OHe⁹⁺ at a bond length of 0.8: a lower bound from the local energy, built term by term

An electron moves around two fixed nuclei on the z axis: A, of charge 8, at z = −0.4, and B, of charge 2, at z = 0.4. Its distances are a from A and b from B. E is the ground-state energy. In atomic units, without the constant Coulomb energy between A and B,
  H = −∇²/2 + V, with V = −8/a − 2/b.
A large variational calculation gives E ≈ −34.5061 (computed), and the continuum starts at 0. The task is to prove a lower bound without a basis set.

The configurations are |a − b| ≤ 0.8 ≤ a + b. Let c = (a² + b² − 0.64)/(2ab), the cosine of the angle between the directions to A and B. The lowest state is unique and has no nodes, so it is a function of a and b. With Δ = ∇²,
  |∇a|² = 1, |∇b|² = 1, ∇a·∇b = c, Δa = 2/a, Δb = 2/b.

The local energy of φ = exp(−S) is
  W = Hφ/φ = V + ΔS/2 − |∇S|²/2.
For any state ψ of this form, integration by parts gives ⟨ψ|H − W|ψ⟩ = ∫|∇ψ − ψ∇φ/φ|²/2 ≥ 0, so E ≥ inf W (Barta's inequality). Here S must be finite inside the region. It may have cusps, but no kink across a surface, which would add a delta function to W. W is concave in the coefficients of S, so optimizing them is a convex problem with one constraint for each configuration, and only a few constraints are active. Adding a multiple of f to S changes W at the rate Δf/2 − ∇S·∇f. It can raise the best bound by at most its coefficient times the sum of these rates, weighted by the active constraints' Lagrange multipliers. Limits are for ε → 0⁺. Where W diverges, the constraint is that its leading coefficient is not negative, and the rates are those of that coefficient. The rates use the printed coefficients. Multipliers and optimized values are only computed. The multipliers add up to 1, apart from those where W diverges, and negligible ones are left out. “Proved” means that W ≥ the bound, with its denominators cleared, was verified rigorously for all configurations by Bernstein subdivision. Proved bounds are rounded down, and the gaps and their percentages come from the bounds and E as printed.

Start with S = αa + βb, for which
  W = (α − 8)/a + (β − 2)/b − α²/2 − β²/2 − αβc.
With β = 2 and α = 8, E ≥ −50 is proved, which leaves a gap of 15 to the computed E.
At the optimum, the active constraints are:
  (1) a = 0.2, b = 1 (on the axis, on the side of A): W = −α²/2 − αβ − β²/2 + 5α + β − 42, multiplier 1
  (2) a = 0.8 + ε, b = ε (at B): εW → β − 2, multiplier 9
  (3) a = ε, b = 0.8 + ε (at A): εW → α − 8, multiplier 5
Constraint (1) lies on a = b − 0.8, where
  W = (β − 2)/b − (α + β)²/2 + 5(α − 8)/(5b − 4).

Each new term comes from a scan of simple ones, with constants sized from the variational wave function. Every candidate in turn is added, with all the coefficients roughly optimized, and one is picked by how much of the gap it closes, with a penalty for a long Δf. The other candidates shown are sampled afterwards, favouring those that gain, but leaving out any that beat it or nearly tie. Pairs of the candidates shown are tried too, though some may be skipped. A pair is kept only if it looks clearly better than those tried that include the term picked and have no tiny coefficient. The search also tries dropping a term that it added earlier, or changing any constant in it. These tries are reported only when they are adopted.

Round 1. About 55 candidates are tried for a term γf, including these:
  f = a/(a + b), Δf = 2/(a(a + b)) − 2(2 + c)/(a + b)² − 2a/(b(a + b)²) + 4a(1 + c)/(a + b)³.
  f = ab, Δf = 2a/b + 2b/a + 2c. It makes ε²W → −2γ² at a = 1/ε + 0.8, b = 1/ε, so γ = 0.
  f = ln(1.3 − a + b), Δf = −2/(a(1.3 − a + b)) + 2/(b(1.3 − a + b)) + 2(c − 1)/(1.3 − a + b)².
  f = (a − b)², Δf = 12 − 4a/b − 4b/a − 4c.
  f = b²/(2 + b), Δf = 6/(2 + b) − 6b/(2 + b)² + 2b²/(2 + b)³.
Two more from the sample are left out, because their weighted sums of rates are unreliable.
With all the coefficients optimized again:
  f | rates at (1), (2), (3) | weighted sum | best γ | bound
  a/(a + b) | −3.1, −1.3, 1.3 | −8.3 | no gain (meaning under about 1% of what is left to gain)
  ln(1.3 − a + b) | −1.9, 2, −0.48 | 14 | 1.3 | −34.7
  (a − b)² | −6.4, −1.6, −1.6 | −29 | −0.60 | −35.5
  b²/(2 + b) | −4.9, 0, 0 | −4.9 | no gain
Keep ln(1.3 − a + b), so that S = αa + βb + γ ln(1.3 − a + b).
With γ = 1.28, β = −0.55 and α = 8.63, E ≥ −34.76 is proved, which leaves a gap of 0.25.
At the optimum, the active constraints are:
  (1) a = 0.124, b = 0.81 (on the side of A): multiplier 0.99
  (2) a = 0.87, b = 0.07 (on the axis, on the side of B): multiplier 0.01
Constraint (2) lies on a = 0.8 + b, where
  W = (β + 2γ − 2)/b − (α + β)²/2 + 5(α − 2γ − 8)/(4 + 5b).

Round 2. About 50 candidates are tried for a term δf, including these:
  f = ln(0.2 + b²), Δf = 6/(0.2 + b²) − 4b²/(0.2 + b²)².
  f = ln(2 + b²), Δf = 6/(2 + b²) − 4b²/(2 + b²)².
  f = ab/(0.3 + a + b), Δf = 2a/(b(0.3 + a + b)) + 2b/(a(0.3 + a + b)) + 2c/(0.3 + a + b) − 2a(2 + c)/(0.3 + a + b)² − 2b(2 + c)/(0.3 + a + b)² + 4ab(1 + c)/(0.3 + a + b)³.
  f = ln(2 + a² + b²), Δf = 4(166 + 25a² + 25b²)/(25(2 + a² + b²)²).
With all the coefficients optimized again:
  f | rates at (1), (2) | weighted sum | best δ | bound
  ln(0.2 + b²) | −0.83, 8.9 | −0.73 | −0.13 | −34.684
  ln(2 + b²) | 0.12, 0.93 | 0.13 | 0.57 | −34.690
  ab/(0.3 + a + b) | −0.42, 3.7 | −0.38 | −0.25 | −34.665
  ln(2 + a² + b²) | 0.49, −3.6 | 0.45 | 0.25 | −34.631
Some of their pairs, including the one that looked best, as δf + ηg:
  f | g | best δ, η | bound
  ln(2 + b²) | ab/(0.3 + a + b) | 0.45, −0.26 | −34.619
  ln(0.2 + b²) | ln(2 + a² + b²) | −0.041, 0.22 | −34.625
  ab/(0.3 + a + b) | ln(2 + a² + b²) | −0.032, 0.23 | −34.629
  ln(0.2 + b²) | ab/(0.3 + a + b) | −0.11, −0.26 | −34.602
Keep ln(0.2 + b²) and ab/(0.3 + a + b), so that S = αa + βb + γ ln(1.3 − a + b) + δ ln(0.2 + b²) + ηab/(0.3 + a + b).
With η = −0.26, δ = −0.11, γ = 1.44, β = −0.43 and α = 8.876, E ≥ −34.606 is proved, which leaves a gap of 0.10.
At the optimum, the active constraints are:
  (1) a = 0.173, b = 0.811 (on the side of A): multiplier 0.89
  (2) a = 0.02, b = 0.78 (between A and B, on the side of A): multiplier 0.06
  (3) a = 1/ε, b = 1/ε + 0.8 (far away, on the axis, on the side of A): W → −α²/2 − αβ − αη/2 − β²/2 − βη/2 − η²/8, multiplier 0.03
  (4) a = 0.96, b = 0.16 (on the axis, on the side of B): multiplier 0.02

Round 3. Try other constants in the term ln(1.3 − a + b), written as ln(0.8 + k − a + b):
  k = 0.1: −34.539
  k = 0.2: −34.537
Keep k = 0.2, so that S = αa + βb + γ ln(1 − a + b) + δ ln(0.2 + b²) + ηab/(0.3 + a + b).
With η = −0.15, δ = −0.117, γ = 0.67, β = −0.0962 and α = 8.4823, E ≥ −34.538 is proved, which leaves a gap of 0.032.
At the optimum, the active constraints are:
  (1) a = 0.194, b = 0.743 (on the side of A): multiplier 0.73
  (2) a = 0.06, b = 0.86 (on the axis, on the side of A): multiplier 0.25
  (3) a = 1/ε + 0.8, b = 1/ε (far away, on the axis, on the side of B): W → −α²/2 − αβ − αη/2 − β²/2 − βη/2 − η²/8, multiplier 0.02

Round 4. About 25 candidates are tried for a term ζf, including these:
  f = a²/(0.5 + a), Δf = 6/(0.5 + a) − 6a/(0.5 + a)² + 2a²/(0.5 + a)³.
  f = ln(0.3 + a + b), Δf = 2/(a(0.3 + a + b)) + 2/(b(0.3 + a + b)) − 2(1 + c)/(0.3 + a + b)².
  f = 1/(a + b), Δf = −32/(25ab(a + b)³).
  f = ln(a + b), Δf = 2/(a(a + b)) + 2/(b(a + b)) − 2(1 + c)/(a + b)².
  f = a², Δf = 6. It makes ε²W → −2ζ² at a = 1/ε + 0.8, b = 1/ε, so ζ = 0.
With all the coefficients optimized again:
  f | rates at (1), (2), (3) | weighted sum | best ζ | bound
  a²/(0.5 + a) | −0.60, 3.2, −8.3 | 0.20 | 0.031 | −34.531
  ln(0.3 + a + b) | −0.67, 0.042, 0 | −0.48 | −0.032 | −34.524
  1/(a + b) | 2.2, 3.1, 0 | 2.4 | 0.011 | −34.522
  ln(a + b) | −1.1, −0.52, 0 | −0.93 | −0.022 | −34.521
Keep ln(a + b), so that S = αa + βb + γ ln(1 − a + b) + δ ln(0.2 + b²) + ηab/(0.3 + a + b) + ζ ln(a + b).
With ζ = −0.022, η = −0.11, δ = −0.093, γ = 0.614, β = −0.0858 and α = 8.4487, E ≥ −34.522 is proved, which leaves a gap of 0.016.
At the optimum, the active constraints are:
  (1) a = 0.165, b = 0.753 (on the side of A): multiplier 0.721
  (2) a = 0.2, b = 1 (on the axis, on the side of A): multiplier 0.27
  (3) a = 0.88, b = 0.21 (on the side of B): multiplier 0.009
  (4) a = ε, b = 0.8 + ε (at A): εW → α − 5γ/9 + 5ζ/4 + 8η/11 − 8, multiplier 2.3

Round 5. About 19 candidates are tried for a term κf, including these:
  f = ln(0.1 + (a − b)²), Δf = 4(a − b)/(a(0.1 + (a − b)²)) − 4(a − b)/(b(0.1 + (a − b)²)) + 4(1 − c)/(0.1 + (a − b)²) + 8(a − b)²(c − 1)/(0.1 + (a − b)²)².
  f = a²/(0.2 + a), Δf = 6/(0.2 + a) − 6a/(0.2 + a)² + 2a²/(0.2 + a)³.
  f = (a − b)⁵, Δf = 10(a − b)⁴/a − 10(a − b)⁴/b + 40(1 − c)(a − b)³.
  f = (a − b)⁶, Δf = 12(a − b)⁵/a − 12(a − b)⁵/b + 60(1 − c)(a − b)⁴.
With all the coefficients optimized again:
  f | rates at (1), (2), (3), (4) | weighted sum | best κ | bound
  ln(0.1 + (a − b)²) | 9.24, −8.65, −16.4, −2.16 | −0.79 | −0.0080 | −34.5169
  a²/(0.2 + a) | −0.51, −1.7, −5.9, 0 | −0.88 | −0.016 | −34.5140
  (a − b)⁵ | −7.6, 8.2, −3.2, 2.0 | 1.3 | no gain
  (a − b)⁶ | 6.2, −7.9, −1.9, −2.0 | −2.3 | −0.00022 | −34.5210
Keep a²/(0.2 + a), so that S = αa + βb + γ ln(1 − a + b) + δ ln(0.2 + b²) + ηab/(0.3 + a + b) + ζ ln(a + b) + κa²/(0.2 + a).
With κ = −0.016, ζ = −0.031, η = −0.155, δ = −0.0836, γ = 0.622, β = −0.098 and α = 8.4991, E ≥ −34.5144 is proved, which leaves a gap of 0.0083.

In all, S = 8.4991a − 0.098b + 0.622 ln(1 − a + b) − 0.0836 ln(0.2 + b²) − 0.155ab/(0.3 + a + b) − 0.031 ln(a + b) − 0.016a²/(0.2 + a)
gives E ≥ −34.5144. The gap is 0.054% of the first one, and 0.024% of the binding energy. Optimized, all the terms give −34.5140, and leaving out one that was added earlier would give:
  without ln(1 − a + b): −35.60
  without ln(0.2 + b²): −34.551
  without ab/(0.3 + a + b): −34.542
  without ln(a + b): −34.535